Frustrating spins 5/2 on a ring of 6 with second-neighbour bonds

All 6 sites have spin s = 5/2. H = Σ J Sᵢ·Sⱼ over 12 bonds:
J = 4 on 2–3, 4–5
J = 1 on 1–3, 2–4, 3–5, 4–6
J = x on 1–2, 1–5, 1–6, 2–6, 3–4, 5–6
As x rises from 0, bound the first point x* at which the ground state's total spin changes.

Bounds are rounded outwards (lower ones down, upper ones up), and the intercepts and slopes of the states' lines are rounded up. Percentages come from the printed bounds.

Write H = A + xB. For x ≤ 0, Lieb–Mattis applies to the sublattices {1,2,5,6} and {3,4}, of spins 4×5/2 = 10 and 2×5/2 = 5, so S = 5. Let E be the lowest energy with S = 5, and F that of the other 15 sectors. Certified diagonalization (0.4 s) gives, at x = 0:
S | multiplets | energy ≥ | slope ⟨B⟩ ≤
1 | 315 | −81.097 | 0.761
2 | 475 | −82.718 | 7.245
3 | 575 | −84.378 | 14.954
4 | 609 | −86.037 | 23.861
5 | 581 | −87.680 | 33.947
6 | 505 | −80.663 | 32.184
7 | 405 | −72.063 | 30.625
8 | 300 | −61.599 | 29.738
The 8 sectors left out have energy ≥ −79.693.

Split B into solvable pieces, with S(…) summing spins:
  0.5 S(1,6)·S(2,5) ≥ −0.5×5×(5 + 1) = −15
  0.25 S(1,2,6)² ≥ 0.25×(1/2)×(3/2) = 0.1875; likewise S(1,5,6)²
  S₃·S₄ ≥ −(5/2)×(5/2 + 1) = −8.75
Pairs in several pieces get their full J: 2×0.5 = 1 on 1–2, 1–5, 1–6 (and pairs equivalent by symmetry). Subtract the squares' s(s+1) terms, 1.5×8.75 = 13.125. So B ≥ −15 + 2×0.1875 − 8.75 − 13.125 = −36.5. By Weyl, F ≥ −86.037 − 36.5x while E's state at x = 0 gives E ≤ −87.679 + 33.947x, so x* ≥ 1.642/70.447 ≥ 0.0233.

E and F are concave, so they lie above their chords and below their states' lines ⟨A⟩ + x⟨B⟩. The spin holds while one of E's lines is under F's chords, and has changed once one of F's lines is under E's chords. A coarse scan first finds the spin changed at x = 0.5, so start there.
x = 0.5: E ≥ −72.7 with line −80.374 + 15.35x, and F ≥ −82.302 (S = 0) with line −79.137 − 6.326x.
  −87.679 + 33.947x minus F's chord is −1.642 at 0 and 11.5965 at 0.5, so x* ≥ 0.5×1.642/13.2385 ≥ 0.062.
  −79.137 − 6.326x minus E's chord is 8.543 at 0 and −9.6 at 0.5, so x* ≤ 0.5×8.543/18.143 ≤ 0.24.
x = 0.1: E ≥ −84.319 with line −87.642 + 33.236x, and F ≥ −83.684 (S = 4) with line −86 + 23.163x.
  [0, 0.1] is safe: at worst, at 0.1, −84.318 < −83.684.
  −87.642 + 33.236x minus F's chord is −0.6344 at 0.1 and 11.278 at 0.5, so x* ≥ 0.1 + 0.4×0.6344/11.9124 ≥ 0.121.
  −86 + 23.163x minus E's chord is 0.6353 at 0.1 and −1.7185 at 0.5, so x* ≤ 0.1 + 0.4×0.6353/2.3538 ≤ 0.208.
x = 0.25: E ≥ −79.45 with line −87.325 + 31.503x, and F ≥ −81.105 (S = 2) with line −82.455 + 5.402x.
  −87.642 + 33.236x minus F's chord is −0.6344 at 0.1 and 1.772 at 0.25, so x* ≥ 0.1 + 0.15×0.6344/2.4064 ≥ 0.139.
  −86 + 23.163x minus E's chord is 0.6353 at 0.1 and −0.75925 at 0.25, so x* ≤ 0.1 + 0.15×0.6353/1.39455 ≤ 0.169.
x = 0.15: E ≥ −82.6683 with line −87.5844 + 32.7751x, and F ≥ −82.5366 (S = 4) with line −85.9442 + 22.7177x.
  [0.1, 0.15] is safe: at worst, at 0.15, −82.668 < −82.537.
  −87.5844 + 32.7751x minus F's chord is −0.131535 at 0.15 and 1.714375 at 0.25, so x* ≥ 0.15 + 0.1×0.131535/1.84591 ≥ 0.1571.
  −85.9442 + 22.7177x minus E's chord is 0.131755 at 0.15 and −0.814775 at 0.25, so x* ≤ 0.15 + 0.1×0.131755/0.94653 ≤ 0.1640.
x = 0.167: E ≥ −82.1126 with line −87.5561 + 32.5968x, and F ≥ −82.1519 (S = 4) with line −85.9171 + 22.5472x.
  −87.5561 + 32.5968x minus F's chord is −0.12998 at 0.15 and 0.0394656 at 0.167, so x* ≥ 0.15 + 0.017×0.12998/0.1694456 ≥ 0.1630.
  −85.9171 + 22.5472x minus E's chord is 0.13328 at 0.15 and −0.0391176 at 0.167, so x* ≤ 0.15 + 0.017×0.13328/0.1723976 ≤ 0.1632.

So 0.1630 ≤ x* ≤ 0.1632. The width is 0.12% of the lower end, and Weyl's bound reached 14% of that end. To first order in x, S = 4 would cross at (−86.037 + 87.68)/(33.947 − 23.861) ≈ 0.163. Classical spins start to cant near 0.182. Further diagonalization finds a ground state with S = 4 at x = 0.164; S = 0 at x = 0.5 and 1; S = 1 at x = 1.5, 2 and 3; S = 0 at x = 5 and 10.